Certified bond orders and spin densities of a bow tie in the Hubbard model

The five sites have one orbital each, and the six bonds are 1–2–3, 4–5, 1–3, 1–4 and 1–5. The Hamiltonian is H = −t Σ hᵢⱼ + U Σ nᵢ↑nᵢ↓, where hᵢⱼ = Σσ (c†ᵢσ cⱼσ + h.c.) hops along a bond. Here t = 1 and U = 1, so energies are in units of t.

Consider the lowest state of this finite lattice model with five electrons and total spin S = Sᶻ = 1/2, or the equal mixture if there are several. We bound its expectation values of nine local operators X, such as h₂₃, Sᶻ₂, n₁↑n₁↓ and S₂·S₃. A bond's order is ⟨hᵢⱼ⟩/2.

Bounds are rounded outwards (lower ones down, upper ones up). Ratios and percentages come from the printed numbers.

The one-electron levels are −2.562, −1, 1 (twice) and 1.562, so five free electrons leave an open shell, with one in the two orbitals at 1. A numerical eigenvector of spin 1/2 over 100 determinants shows that the lowest doublet has ⟨H⟩ ≤ −4.9916, against −4.9324 for the best determinant found, a correlation energy of 0.0592. So that doublet's ⟨X⟩ lies between the least and greatest values over all moments that obey its ceiling on ⟨H⟩, make ⟨A†B⟩ a positive semidefinite matrix, and have ⟨A†Z⟩ = 0 for Z = Σnᵢ − 5 and the total Sᶻ − 1/2 and S⁺. They are also invariant under the eight permutations of the sites that preserve H. A and B run over 1, cᵢσ, nᵢ, nᵢ↑nᵢ↓, cᵢ↑cᵢ↓ and the spins Sᵢ and the families below, together with adjoints, spin-rotated images and i ↔ j.

level | added | moments | ⟨H⟩ ≥ | room under the ceiling | room/correlation energy | seconds for all X
1 | nᵢ↓cᵢ↑ on the 5 sites | 53 | −5.1059 | 0.1143 | 193% | 0.7
2 | Sᶻᵢcⱼ↑ + S⁻ᵢcⱼ↓ on the 6 bonds; Sᶻᵢcₖ↑ + S⁻ᵢcₖ↓ on the 4 pairs i, k two bonds apart | 137 | −5.0186 | 0.0270 | 46% | 2.0
3 | nᵢcⱼ↑ on the 6 bonds; c†ᵢσ cⱼσ′ and cᵢσ cⱼσ′ on the 6 bonds; c†ⱼ↓cᵢ↑cᵢ↓ on the 6 bonds | 277 | −4.9928 | 0.0012 | 2.0% | 6.4
4 | stationarity conditions, ⟨[H, A†B]⟩ = 0, true of any eigenstate, for A and B of the form cᵢ↑ or nᵢ↓cᵢ↑ | 277 | −4.9927 | 0.0011 | 1.9% | 5.7

Each end of each interval on ⟨X⟩ has its own verified certificate.

X | level 1 | level 2 | level 3 | level 4 | symmetry-averaged trial state
h₁₂ | [0.842, 1.000] | [0.929, 0.989] | [0.9620, 0.9731] | [0.9659, 0.9688] | 0.9680
h₂₃ | [0.84, 1.24] | [1.011, 1.143] | [1.0734, 1.0981] | [1.0843, 1.0883] | 1.0866
h₂₃ − h₁₂ | [−0.15, 0.38] | [0.030, 0.209] | [0.1019, 0.1347] | [0.1166, 0.1218] | 0.1186
Sᶻ₁ | [−0.14, 0.12] | [−0.049, 0.031] | [−0.0227, −0.0090] | [−0.0171, −0.0146] | −0.0161
Sᶻ₂ | [0.095, 0.158] | [0.117, 0.138] | [0.1272, 0.1307] | [0.1286, 0.1293] | 0.1290
n₁↑n₁↓ | [0.052, 0.252] | [0.094, 0.191] | [0.1303, 0.1507] | [0.1399, 0.1420] | 0.1411
n₂↑n₂↓ | [0.109, 0.250] | [0.190, 0.245] | [0.2218, 0.2330] | [0.2257, 0.2293] | 0.2281
S₁·S₂ | [−0.161, −0.050] | [−0.122, −0.083] | [−0.1068, −0.0993] | [−0.1036, −0.1021] | −0.1027
S₂·S₃ | [−0.42, 0.49] | [−0.150, −0.070] | [−0.1199, −0.1073] | [−0.1159, −0.1110] | −0.1130

Level 2 proves that ⟨h₂₃⟩ > ⟨h₁₂⟩. Level 3 proves that the spin density on site 1 is negative. Subtracting level 4's intervals of h₂₃ and h₁₂ would give [0.1155, 0.1224], 1.33 times as wide as bounding the difference itself.

A worse trial state raises the ceiling. At level 3 the interval for h₁₂ then grows like this:

ceiling raised by | room | interval | width/√room
0 | 0.0012 | [0.9620, 0.9731] | 0.32
0.001 | 0.0022 | [0.9598, 0.9749] | 0.32
0.004 | 0.0052 | [0.9551, 0.9783] | 0.32
0.02 | 0.0212 | [0.9380, 0.9869] | 0.34

From the first row to the third, the width goes as the room to the power 0.50, near the ½ expected if the least energy at fixed ⟨X⟩ is quadratic in ⟨X⟩.